Exactly solvable pieces for the spin-1/2 Heisenberg model on the rhombus-decorated Union Jack lattice, J = (1, 1, 1)

Spins 1/2 sit on the infinite Union Jack lattice with every bond replaced by two paths of two bonds. Its 2D cell has 14 sites (A, B, C1 to C4, D1 to D8), and C1(−1,0) is C1 shifted by (−1,0) cells. Each cell's 24 bonds form three symmetry classes:
class 1, J₁ = 1: A–C1, A–C1(−1,0), A–C2, A–C2(0,1), A–C3, A–C3(0,−1), A–C4, A–C4(1,0) (making a connected net)
class 2, J₂ = 1: A–D1, A–D2(−1,0), A–D3(−1,0), A–D4(−1,−1), A–D5(0,−1), A–D6(0,−1), A–D7, A–D8 (making eight-arm stars)
class 3, J₃ = 1: B–D1, B–D2, B–D3, B–D4, B–D5, B–D6, B–D7, B–D8(1,1) (making eight-arm stars)
H = Σ J Sᵢ·Sⱼ counts each bond once, with ħ = 1. Bound the ground-state energy per site, e.

Decimal bounds are rounded outwards (lower ones down, upper ones up). Gaps and percentages come from the printed numbers.

Let cₖ be the mean of ⟨S·S⟩ over class k. The classes have 4/7, 4/7 and 4/7 bonds per site, so e = (4/7)c₁ + (4/7)c₂ + (4/7)c₃. An operator inequality on a small piece, averaged over its symmetry copies, constrains c₁, c₂ and c₃ in any state. Minimizing e under such constraints gives a lower bound. A piece's sites are numbered as listed, and a sum of spins shares its letter with its quantum number.

Single bonds allow −3/4 ≤ c₁, c₂, c₃ ≤ 1/4, so e ≥ −9/7, with the optimum c = (−3/4, −3/4, −3/4).

Stars.
(a) On the eight-arm star {B, D1, D2, D3, D4, D5, D6, D7, D8(1,1)}, K = S₂+…+S₉ and T = S₁+K give S₁·K = (1/2)T(T+1) − (1/2)K(K+1) − 3/8, with minimum −5/2 at (K, T) = (4, 7/2) (next −2 at (3, 5/2), then −3/2 at (2, 3/2)). Its eight bonds of class 3 give 8c₃ ≥ −5/2, which the last optimum's −6 violates.
(b) On the 16-arm star {A, C1, C2, C3, C4, D1, D7, D8, C1(−1,0), C2(0,1), C3(0,−1), C4(1,0), D2(−1,0), D3(−1,0), D5(0,−1), D6(0,−1), D4(−1,−1)}, K = S₂+…+S₁₇ and T = S₁+K give S₁·K = (1/2)T(T+1) − (1/2)K(K+1) − 3/8, with minimum −9/2 at (K, T) = (8, 15/2) (next −4 at (7, 13/2), then −7/2 at (6, 11/2)). Its eight class-1 and eight class-2 bonds give 8c₁ + 8c₂ ≥ −9/2, which the last optimum's −12 violates.
By (a) and (b), e = (1/14)(8c₃) + (1/14)(8c₁ + 8c₂) ≥ −5/28 − 9/28 = −1/2, now at c = (−1/4, −5/16, −5/16).

Complete multipartite pieces.
(c) On the square {A, B, D1, D7} (opposite corners first), K = S₁+S₂, L = S₃+S₄ and T = K+L give K·L = (1/2)T(T+1) − (1/2)L(L+1) − (1/2)K(K+1), with minimum −2 at (K, L, T) = (1, 1, 0) (next −1 at (1, 1, 1)). Its bonds 1–3, 1–4 (class 2) and 2–3, 2–4 (class 3) give 2c₂ + 2c₃ ≥ −2, which the last optimum's −5/4 satisfies.
They gain nothing, as c = (−1/4, −5/16, −5/16) still satisfies both inequalities kept for these pieces. The other is 4c₁ ≥ −2, from equal weights on the square {A, A(1,0), C1, C4(1,0)} (opposite corners first).

Trial states give upper bounds.
Put C1, C2, C3, C4, D1, D2, D3, D4, D5, D6, D7 and D8 down and A and B up in every cell. Then 8 of 8, 8 of 8 and 8 of 8 bonds are antiparallel, so c = (−1/4, −1/4, −1/4) and e ≤ −3/7 < −0.4285.
On each antiparallel bond, with i up and j down, now apply exp(−2iθ SˣᵢSʸⱼ), and write s = sin θ, u = cos θ. These gates commute, and a partner of spin S shortens a site's mean spin by u^(2S). Summing 2S over a site's partners gives m = 16 (A), 8 (B) and 2 (C1, C2, C3, C4, D1, D2, D3, D4, D5, D6, D7, D8). With g = uᵐ⁻¹, a gated bond's ⟨S·S⟩ is multiplied by gᵢgⱼ + s(gᵢ + gⱼ):
  c₁ = −(1/4)u¹⁶ − (1/4)su − (1/4)su¹⁵
  c₂ = −(1/4)u¹⁶ − (1/4)su − (1/4)su¹⁵
  c₃ = −(1/4)u⁸ − (1/4)su − (1/4)su⁷
At s = 0.14, c ≈ (−0.2782, −0.2782, −0.2983) and e ≤ −0.4884.

Each row keeps the pieces above it, except in the last column. Gaps run from the exact fractions above to the −0.4884 of the gated state, relative to its magnitude.
pieces added | inequalities kept for these pieces (the strongest for each left side) | e ≥ | gap | e ≥ from these and single bonds
single bonds | 6 | −1.2858 | 163% | −1.2858
stars | 5 | −0.5000 | 2.4% | −0.5000
complete multipartite pieces | 2 | −0.5000 | 2.4% | −0.8572
The last column also rests on:
  for complete multipartite pieces, e = (2/7)(2c₂ + 2c₃) + (1/7)(4c₁) ≥ −4/7 − 2/7 = −6/7
Of the inequalities kept in all rows together, three aren't printed above, as no bound in the table needs them.

So −0.5000 ≤ e ≤ −0.4884. The gated state leaves slack 0.1136 in (a) and 0.0488 in (b). Multiplied by 1/14 and 1/14, that is 70% and 30% of the gap of 0.0116. With e ≤ −0.4884, single bonds and the lettered inequalities force c₁ ≤ 0.146; −0.708 ≤ c₂ ≤ 0.208; −0.313 ≤ c₃ ≤ −0.292. Separable pairs have c₃ ≥ −1/4, so there are entangled bonds in class 3.